An electron in a layer with an electric field: hypervirial bounds

In effective atomic units, H = −½ d²/dz² + 0.02z acts in the 1D continuum region 0 < z < 10, with ψ = 0 on both walls. The electric force is 0.02, towards the left wall. Use moments of the density to locate E, the lowest level, and its force on the wall at z = R = 10, meaning −∂E/∂R at fixed potential.

Bounds, including intermediate ones, are rounded outwards (lower ones down, upper ones up), and the e at which the search starts is rounded down. Gaps come from the printed numbers.

With z = 10x and e = 200E, u = ψ obeys −u″ + Qu = eu, where Q = 40x. Let ∫u² dx = 1 and w = u′(1)². For g(0) = 0, the commutator with g∂ + ∂g gives ⟨Dg⟩ = g(1)w, where Dg = ½g‴ + 2(e − Q)g′ − Q′g. So
  g = x: w = 2e − 120⟨x⟩
  g = x²: w = 4e⟨x⟩ − 200⟨x²⟩
  g = x³: w = 6e⟨x²⟩ + 3 − 280⟨x³⟩
  g = x⁴: w = 8e⟨x³⟩ + 12⟨x⟩ − 360⟨x⁴⟩
  g = x⁵: w = 10e⟨x⁴⟩ + 30⟨x²⟩ − 440⟨x⁵⟩
  g = x⁶: w = 12e⟨x⁵⟩ + 60⟨x³⟩ − 520⟨x⁶⟩
  g = x⁷: w = 14e⟨x⁶⟩ + 105⟨x⁴⟩ − 600⟨x⁷⟩
If Dg > 0 inside and g(1) ≤ 0, the two sides have opposite signs, so no level has that e. Dg is linear in e, so checking two energies excludes all between. The windows below are placed knowing the levels, from local-energy bounds.

Since 0.02z ≥ 0, and the lowest level without it is at least 0.04934, E ≥ 0.04934. The search therefore starts at e = 9.

g = 2x − 7x² + 4x³ has g(1) = −1 and
  Dg = e(4 − 28x + 24x²) + 12 − 240x + 1400x² − 1120x³.
At e = 9 that is 48 − 492x + 1616x² − 1120x³, which stays above 5.1 on 0 < x < 1, coming closest near x = 0.19.
At e = 14 that is 68 − 632x + 1736x² − 1120x³, which stays above 0.81 on 0 < x < 1, coming closest near x = 0.24.
This excludes 9 ≤ e ≤ 14.

g = 2x − 12x² + 18x³ − 9x⁴ has g(1) = −1 and
  Dg = e(4 − 48x + 108x² − 72x³) + 54 − 348x + 2400x² − 5040x³ + 3240x⁴.
At e = 14 that is 110 − 1020x + 3912x² − 6048x³ + 3240x⁴, which stays above 16 on 0 < x < 1, coming closest near x = 0.69.
At e = 21 that is 138 − 1356x + 4668x² − 6552x³ + 3240x⁴, which stays above 0.37 on 0 < x < 1, coming closest near x = 0.28.
This excludes 14 ≤ e ≤ 21.

g = 3x − 6x² − 41x³ + 133x⁴ − 140x⁵ + 51x⁶ has g(1) = 0 and
  Dg = e(6 − 24x − 246x² + 1064x³ − 1400x⁴ + 612x⁵) − 123 + 1236x − 3000x² + 14540x³ − 47880x⁴ + 61600x⁵ − 26520x⁶.
At e = 21 that is 3 + 732x − 8166x² + 36884x³ − 77280x⁴ + 74452x⁵ − 26520x⁶, which stays above 1.2 on 0 < x < 1, coming closest near x = 0.66.
At e = 25 that is 27 + 636x − 9150x² + 41140x³ − 82880x⁴ + 76900x⁵ − 26520x⁶, which stays above 0.47 on 0 < x < 1, coming closest near x = 0.64.
This excludes 21 ≤ e ≤ 25.

g = x − 51x² + 323x³ − 782x⁴ + 907x⁵ − 512x⁶ + 114x⁷ has g(1) = 0 and
  Dg = e(2 − 204x + 1938x² − 6256x³ + 9070x⁴ − 6144x⁵ + 1596x⁶) + 969 − 9504x + 37410x² − 121160x³ + 293490x⁴ − 399080x⁵ + 266240x⁶ − 68400x⁷.
At e = 38 that is 1045 − 17256x + 111054x² − 358888x³ + 638150x⁴ − 632552x⁵ + 326888x⁶ − 68400x⁷, which stays above 3.3 on 0 < x < 1, coming closest near x = 0.20.
At e = 40 that is 1049 − 17664x + 114930x² − 371400x³ + 656290x⁴ − 644840x⁵ + 330080x⁶ − 68400x⁷, which stays above 0.79 on 0 < x < 1, coming closest near x = 0.61.
This excludes 38 ≤ e ≤ 40.

Local-energy bounds show that the lowest level is the only one between e = 25 and 38, with the next Δ ≈ 31.8 higher. For each degree of g, linear programs extend chains of excluded windows inwards from those two values until the steps become small, each aimed part of the way to the known level and checked exactly. On what is left, any g with g(1) = 1 puts w between the extremes of Dg.
degree | new windows | e ≥ | e ≤ | gap/Δ | w ≥ | w ≤ | seconds
4 | 0 | 25 | 38 | 0.41 | 0 | 19 | 0.08
6 | 1 | 25 | 38 | 0.41 | 0 | 18 | 0.08
8 | 10 | 25.9 | 29.5 | 0.11 | 4.0 | 7.4 | 0.2
10 | 13 | 28.09 | 28.29 | 0.0063 | 6.18 | 6.36 | 0.4
12 | 12 | 28.160 | 28.173 | 4.1e-4 | 6.2516 | 6.2600 | 0.4
14 | 12 | 28.1656 | 28.1676 | 6.3e-5 | 6.2549 | 6.2567 | 0.6
The best of these give 0.140828 ≤ E ≤ 0.140838, and the force w/(2R³) = w/2000 lies between 0.00312745 and 0.00312835.

The eigenfunction has e ≈ 28.167, ⟨x⟩ ≈ 0.4173 and ⟨x²⟩ ≈ 0.2038 (uncertified), so the first relation reads w ≈ 56.334 − 50.076 ≈ 6.26.